Relaxation rate of a kinetically constrained three-state chain

In equilibrium the sites of an infinite chain independently hold 0, 1 or 2, with probabilities 1/6, 1/2 and 1/3. Site i is redrawn at rate 1 in the surroundings 0·1, 0·2, 1·0, 1·2, 2·2 and at rate 2 in the surroundings 0·0, 1·1, 2·1 (the dot is site i), and is frozen otherwise. Bound the generator's gap Δ.

All bounds are rounded outwards (lower ones down, upper ones up). The percentage width comes from the printed bounds, as does the percentage after “at least”, which is rounded down.

Minus the generator is H = Σhᵢ, where hᵢ = g(1 − average over site i), and the rate g depends on the context, which is written with a dot for that site. A site with 1 on its right is always mobile, so that string can spread to free any site, and only constants are invariant.

On 2 free sites (in parentheses) between fixed ones, the slowest blocks of H are
0(00,01,02,10,11,12,20,21,22)0: [[20,−6,−4,−6,0,0,−4,0,0], [−2,11,−4,0,−3,0,0,−2,0], [−2,−6,13,0,0,−3,0,0,−2], [−2,0,0,11,−3,−2,−4,0,0], [0,−1,0,−1,6,−2,0,−2,0], [0,0,−1,−1,−3,7,0,0,−2], [−2,0,0,−6,0,0,8,0,0], [0,−1,0,0,−3,0,0,4,0], [0,0,−1,0,0,−3,0,0,4]]/6, characteristic polynomial x(6x³ − 30x² + 41x − 13)(108x⁵ − 972x⁴ + 3135x³ − 4521x² + 2948x − 696), eigenvalues 0, 0.454, 0.570, 1.08, 1.13, …
1(00,01,02,10,11,12,20,21,22)0: [[15,−6,−4,−3,0,0,−2,0,0], [−2,16,−4,0,−6,0,0,−4,0], [−2,−6,13,0,0,−3,0,0,−2], [−1,0,0,8,−3,−2,−2,0,0], [0,−2,0,−1,9,−2,0,−4,0], [0,0,−1,−1,−3,7,0,0,−2], [−1,0,0,−3,0,0,4,0,0], [0,−2,0,0,−6,0,0,8,0], [0,0,−1,0,0,−3,0,0,4]]/6, characteristic polynomial x(6x³ − 30x² + 41x − 13)(12x⁵ − 108x⁴ + 357x³ − 539x² + 368x − 88), eigenvalues 0, 0.454, 0.511, 1.26, 1.40, …

A short certificate, checked exactly, is M = 0.6{h₁,h₂} + 0.4{h₂,h₃} + {h₁,h₃} + ΣᵢΣ_P aᵢ(P) g(P) Pᵢ ≥ 0, where h = Σg(P) P, with one projector P for each context:
context | g | a₁, a₂, a₃ | g − Σa
0·0 | 2 | −0.1, 1.1, 0.42 | 0.58
0·1 | 1 | 0.08, 0.2, 0.14 | 0.58
0·2 | 1 | 0.25, 0, 0.17 | 0.58
1·0 | 1 | −0.75, 0.75, 0.42 | 0.58
1·1 | 2 | 0.75, 0.35, 0.32 | 0.58
1·2 | 1 | 0.2, 0.1, 0.12 | 0.58
2·1 | 2 | 0.8, 0.8, −0.18 | 0.58
2·2 | 1 | 0.2, 0.31, −0.09 | 0.58
The anticommutators have total weight 1 at each distance up to 2, as in H², and farther terms commute and have products ≥ 0. So the translates of M add up to at most H² − 0.58H, and Δ ≥ 0.58.

Upper bounds. A test function Σₓe^(ikx)uₓ gives Δ ≤ f/S, its Dirichlet form over its variance, per site. Below, [w] is 1 where the string w occurs and 0 elsewhere. For u = [0] at k = 0, f sums probability × rate × |change|² over one direction of each move that contributes: (1→0)2 1/6 × 1/6 × 1; (2→0)2 1/9 × 1/6 × 1; 0(1→0)0 1/72 × 1/3 × 1; 0(1→0)1 1/24 × 1/6 × 1; 0(2→0)0 1/108 × 1/3 × 1; 0(2→0)1 1/36 × 1/6 × 1; 1(1→0)0 1/24 × 1/6 × 1; 1(1→0)1 1/8 × 1/3 × 1; 1(2→0)0 1/36 × 1/6 × 1; 1(2→0)1 1/12 × 1/3 × 1; 2(1→0)1 1/12 × 1/3 × 1; 2(2→0)1 1/18 × 1/3 × 1. S is the Fourier sum of the covariances at all distances. The best few distinct bounds from each length of string, with k the best multiple of π/2 or π/3 for each u:
u | mean | covariance at distance 0, 1, … | k | S | f | Δ ≤
[0] | 1/6 | 5/36 | 0 | 5/36 | 125/648 | 25/18
[12] | 1/6 | 5/36, −1/36 | π | 7/36 | 11/36 | 11/7
[22] | 1/9 | 8/81, 2/81 | 0 | 4/27 | 2/9 | 3/2
[200] | 1/108 | 107/11664, −1/11664, −1/11664 | π | 107/11664 | 161/11664 | 161/107
[220] | 1/54 | 53/2916, −1/2916, −1/2916 | 2π/3 | 55/2916 | 97/2916 | 97/55
Optimizing u on 1, 2, 3, 4, 5 sites (2, 6, 18, 54, 162 parameters, 0.2 s) gives Δ ≤ 25/18, 1.20, 1.004, 0.9507, 0.9487 at k = 0, 0, π, π, π.

Lower bounds. Let εₘ be the least nonzero level of m consecutive terms with the worst fixed boundary. Terms more than 1 apart commute, so their products are ≥ 0, and ‖h‖ ≤ 2. Squaring the block and adding its translates, as Knabe did, then gives Δ ≥ (mεₘ − 2)/(m − 1), which no length below makes positive. Gosset and Mozgunov's weights j(m + 1 − j) on the terms give (35/32)(ε₅ − 2/7) at m = 5. More flexibly, a semidefinite program makes Σᵢⱼhᵢhⱼ/(m − |i − j|) − γΣhᵢ/m + Y⊗1 − 1⊗Y ≥ 0 on the block, where Y acts on the excited states of m − 1 terms, within each class of strings that they connect. Over all translates Y cancels and only distant products are missing, so H² ≥ γH and Δ ≥ γ.
m | largest matrix | εₘ ≥ | that boundary | Gosset–Mozgunov | unknowns in Y | γ | seconds
2 | 9 | 0.4544 | 0…0 | none | 24 | 0.247 | 0.05
3 | 27 | 0.3083 | 2…0 | none | 316 | 0.763 | 0.2
4 | 81 | 0.3127 | 2…0 | none | 3159 | 0.9466 | 9
5 | 243 | 0.3128 | 2…0 | 0.0296 | – | not run | 0.3

What mattered at m = 3. Each version of that inequality is limited by a worst block state (uncertified), whose products at distance 0, 1, … add up to about the best γ, in units of its energy. With Y = 0 it has 25.4, 49.2, 25.4% of its energy on successive terms, whereas Y forces equal shares.
version | % of its energy in the leading contexts | products by distance | γ
Y = 0 | 1·0: 52, 2·2: 24, 0·0: 17, 2·1: 5, the rest: 2 | 1.229, −1.373, 0.023 | none
no products beyond distance 1 | 1·0: 21, 1·2: 17, 0·2: 15, 0·1: 15, the rest: 32 | 1.185, −0.650 | 0.535
full | 1·2: 23, 2·2: 20, 0·2: 16, 0·1: 14, the rest: 27 | 1.168, −0.520, 0.115 | 0.763

So 0.9466 ≤ Δ ≤ 0.9487, a width of 0.22% of the upper bound. The level ε₅ ≤ 0.3129, with ≈0, <1, 30, 48, 22% of its energy on successive terms, lies at least 66% below Δ: the ends put it inside the bulk gap.